Metropolis dynamics of an Ising chain with second-neighbour coupling

Each site of an infinite chain has a spin + or −. A configuration's weight has a factor 4 for each pair of equal neighbours, 3/2 for each equal pair at distance 2 and 4 for each + spin. Each site flips at the rate min(1, new weight/old weight). Bound the generator's gap Δ in equilibrium.

All bounds are rounded outwards (lower ones down, upper ones up), and net rates are rounded down. The percentage width comes from the printed bounds, as does the percentage after “at least”, which is rounded down.

Minus the generator is H = Σhᵢ, where hᵢ flips site i (the dot), and is a projector times the sum g of its two rates:
context | + → − | − → + | g
++·++ | 1/144 | 1 | 145/144
++·+− −+·++ | 1/64 | 1 | 65/64
++·−+ +−·++ | 1/9 | 1 | 10/9
++·−− +−·+− −+·−+ −−·++ | 1/4 | 1 | 5/4
+−·−+ | 1 | 9/16 | 25/16
+−·−− −−·−+ | 1 | 1/4 | 5/4
−+·+− | 9/256 | 1 | 265/256
−+·−− −−·+− | 9/16 | 1 | 25/16
−−·−− | 1 | 1/9 | 10/9

Path coupling gives Δ ≥ κ if a one-site difference between two copies always heals faster, by κ, than it spreads. It spreads to a neighbour at the difference of that neighbour's two flip rates. The worst contexts, one for each net rate:
context | healing rate | spreading rates at offsets −2,−1,1,2 | net
++−+·+−++ | 265/256 | 0, 8/9, 8/9, 0 | −0.743
++−−·−−−+ | 10/9 | 0, 3/4, 8/9, 5/16 | −121/144
−−−−·−−−− | 10/9 | 5/36, 8/9, 8/9, 5/36 | −17/18
+−−−·−−−− | 10/9 | 5/16, 8/9, 8/9, 5/36 | −161/144
+−−−·−−−+ | 10/9 | 5/16, 8/9, 8/9, 5/16 | −31/24
So it fails.

On 2 free sites (in parentheses) between fixed ones, the slowest blocks of H are
+−(++,+−,−+,−−)+− (and 1 more with this spectrum): [[337,−81,−256,0], [−2304,4608,0,−2304], [−2304,0,3600,−1296], [0,−1296,−2304,3600]]/2304, eigenvalues 0, 0.700, 1.78, 2.79
+−(++,+−,−+,−−)−+: [[2,−1,−1,0], [−4,8,0,−4], [−4,0,8,−4], [0,−1,−1,2]]/4, eigenvalues 0, 1/2, 2, 5/2
+−(++,+−,−+,−−)−− (and 1 more with this spectrum): [[117,−81,−36,0], [−144,288,0,−144], [−144,0,288,−144], [0,−36,−16,52]]/144, characteristic polynomial x(x − 2)(576x² − 1828x + 845), eigenvalues 0, 0.562, 2, 2.61
−+(++,+−,−+,−−)−− (and 1 more with this spectrum): [[73,−64,−9,0], [−256,400,0,−144], [−256,0,512,−256], [0,−256,−64,320]]/256, eigenvalues 0, 0.732, 1.86, 2.51
−−(++,+−,−+,−−)−−: [[162,−81,−81,0], [−144,288,0,−144], [−144,0,288,−144], [0,−16,−16,32]]/144, characteristic polynomial x(x − 2)(72x² − 241x + 115), eigenvalues 0, 0.576, 2, 2.77

On 3 free sites, the slowest blocks of H are
+−(+++,++−,+−+,+−−,−++,−+−,−−+,−−−)−− (and 1 more with this spectrum): [[913,−576,−81,0,−256,0,0,0], [−2304,4176,0,−1296,0,−576,0,0], [−2304,0,6912,−2304,0,0,−2304,0], [0,−2304,−576,5184,0,0,0,−2304], [−2304,0,0,0,4896,−1296,−1296,0], [0,−2304,0,0,−2304,6912,0,−2304], [0,0,−1296,0,−2304,0,5904,−2304], [0,0,0,−576,0,−256,−256,1088]]/2304, eigenvalues 0, 0.295, 1.39, 1.43, 2.13, …
−−(+++,++−,+−+,+−−,−++,−+−,−−+,−−−)−−: [[1233,−576,−81,0,−576,0,0,0], [−2304,4896,0,−1296,0,−1296,0,0], [−2304,0,6912,−2304,0,0,−2304,0], [0,−2304,−576,5184,0,0,0,−2304], [−2304,0,0,0,4896,−1296,−1296,0], [0,−2304,0,0,−2304,6912,0,−2304], [0,0,−576,0,−2304,0,5184,−2304], [0,0,0,−256,0,−256,−256,768]]/2304, eigenvalues 0, 0.286, (35 − √145)/16, 1.45, 2.15, …

The transfer matrix on ++, +−, −+, −− is [[48,2,0,0], [0,0,12,8], [32,3,0,0], [0,0,8,12]]/2. From x⁴ − 30x³ + 135x² + 150x − 400 = 0 its top eigenvalue is 24.19, with left vector (1, 0.04208, 0.01197, 0.009252) and right (1, 0.1915, 0.6733, 0.1480). Unrounded, these give P(+++) = 0.97504, P(++−) = 0.00778, P(+−+) = 0.00691, P(+−−) = 0.00101, P(−++) = 0.00778, P(−+−) = 0.00014, P(−−+) = 0.00101, P(−−−) = 0.00033.

Upper bounds. A test function Σₓe^(ikx)uₓ gives Δ ≤ f/S, its Dirichlet form over its variance, per site. Below, [w] is 1 where the string w occurs and 0 elsewhere. For u = spin at k = 0, f sums probability × rate × |change|² over one direction of each move that contributes: +(−→+) 0.00792 × 1 × 4; −(−→+)+ 0.00101 × 1 × 4; +−(−→+)−+ 0.000189 × 9/16 × 4; +−(−→+)−− 0.0000623 × 1/4 × 4; −−(−→+)−+ 0.0000623 × 1/4 × 4; −−(−→+)−− 0.0000205 × 1/9 × 4. S is the Fourier sum of the covariances at all distances, and both come from unrounded values. The best few distinct bounds from each length of string, with k the best multiple of π/2 or π/3 for each u:
u | mean | covariance at distance 0, 1, … | k | S | f | Δ ≤
spin | 0.981 | 0.0367, 0.00504, 0.00155 | 0 | 0.05092 | 0.03628 | 0.713
[++] | 0.983 | 0.0169, 0.00911, 0.00139 | 0 | 0.03896 | 0.02965 | 0.762
[+−] | 0.00792 | 0.00786, −0.0000627, 0.0000591 | 0 | 0.00786 | 0.00705 | 0.897
[+++] | 0.975 | 0.0243, 0.0166, 0.00897 | 0 | 0.0793 | 0.0629 | 0.794
[++−] | 0.00778 | 0.00772, −0.0000605, −0.0000605 | 0 | 0.00745 | 0.00670 | 0.900
[++++] | 0.967 | 0.0316, 0.0240, 0.0164, 0.00882 | 0 | 0.1336 | 0.1088 | 0.815
Optimizing u on 3, 4, 5, 7, 9 sites (4, 8, 16, 64, 256 parameters, 0.6 s) gives Δ ≤ 0.696, 0.687, 0.684, 0.682, 0.682 at k = 0.

Lower bounds. Let εₘ be the least nonzero level of m consecutive terms with the worst fixed boundary. Terms more than 2 apart commute, so their products are ≥ 0, and ‖h‖ ≤ 25/16. Squaring the block and adding its translates, as Knabe did, then gives Δ ≥ (mεₘ − 2² × 25/16)/(m − 2), which no length below makes positive. More flexibly, a semidefinite program makes Σᵢⱼhᵢhⱼ/(m − |i − j|) − γΣhᵢ/m + Y⊗1 − 1⊗Y ≥ 0 on the block, where Y acts on the excited states of m − 1 terms, within each class of strings that they connect. Over all translates Y cancels and only distant products are missing, so H² ≥ γH and Δ ≥ γ.
m | largest matrix | εₘ ≥ | that boundary | unknowns in Y | γ | seconds
3 | 8 | 0.2858 | −−…−− | 96 | 0.0883 | 0.08
4 | 16 | 0.2213 | −−…−− | 448 | 0.292 | 0.2
5 | 32 | 0.2284 | −−…−− | 1920 | 0.435 | 2
6 | 64 | 0.2598 | −−…−− | 7936 | 0.558 | 100
7 | 128 | 0.3006 | −−…−− | – | not run | 0.2
8 | 256 | 0.3449 | −−…−− | – | not run | 0.7

What mattered at m = 5. Each version of that inequality is limited by a worst block state (uncertified), whose products at distance 0, 1, … add up to about the best γ, in units of its energy. With Y = 0 it has 9, 24, 34, 24, 9% of its energy on successive terms, whereas Y forces equal shares.
version | % of its energy in the leading contexts | products by distance | γ
Y = 0 | −−·−−: 27, ++·−−: 18, −−·++: 18, −+·−−: 11, the rest: 26 | 1.262, −1.174, −0.173, 0.042, 0.004 | none
no products beyond distance 2 | −−·−−: 30, ++·−−: 15, −−·++: 15, −+·−−: 11, the rest: 29 | 1.259, −1.021, −0.125 | 0.112
full | −−·−−: 30, ++·−−: 15, −−·++: 15, −+·−−: 10, the rest: 30 | 1.247, −0.968, −0.064, 0.143, 0.077 | 0.435

So 0.558 ≤ Δ ≤ 0.682, a width of 18% of the upper bound. The level ε₈ ≤ 0.3450, with 4, 10, 17, 19, 19, 17, 10, 4% of its energy on successive terms, lies at least 38% below Δ: the ends put it inside the bulk gap.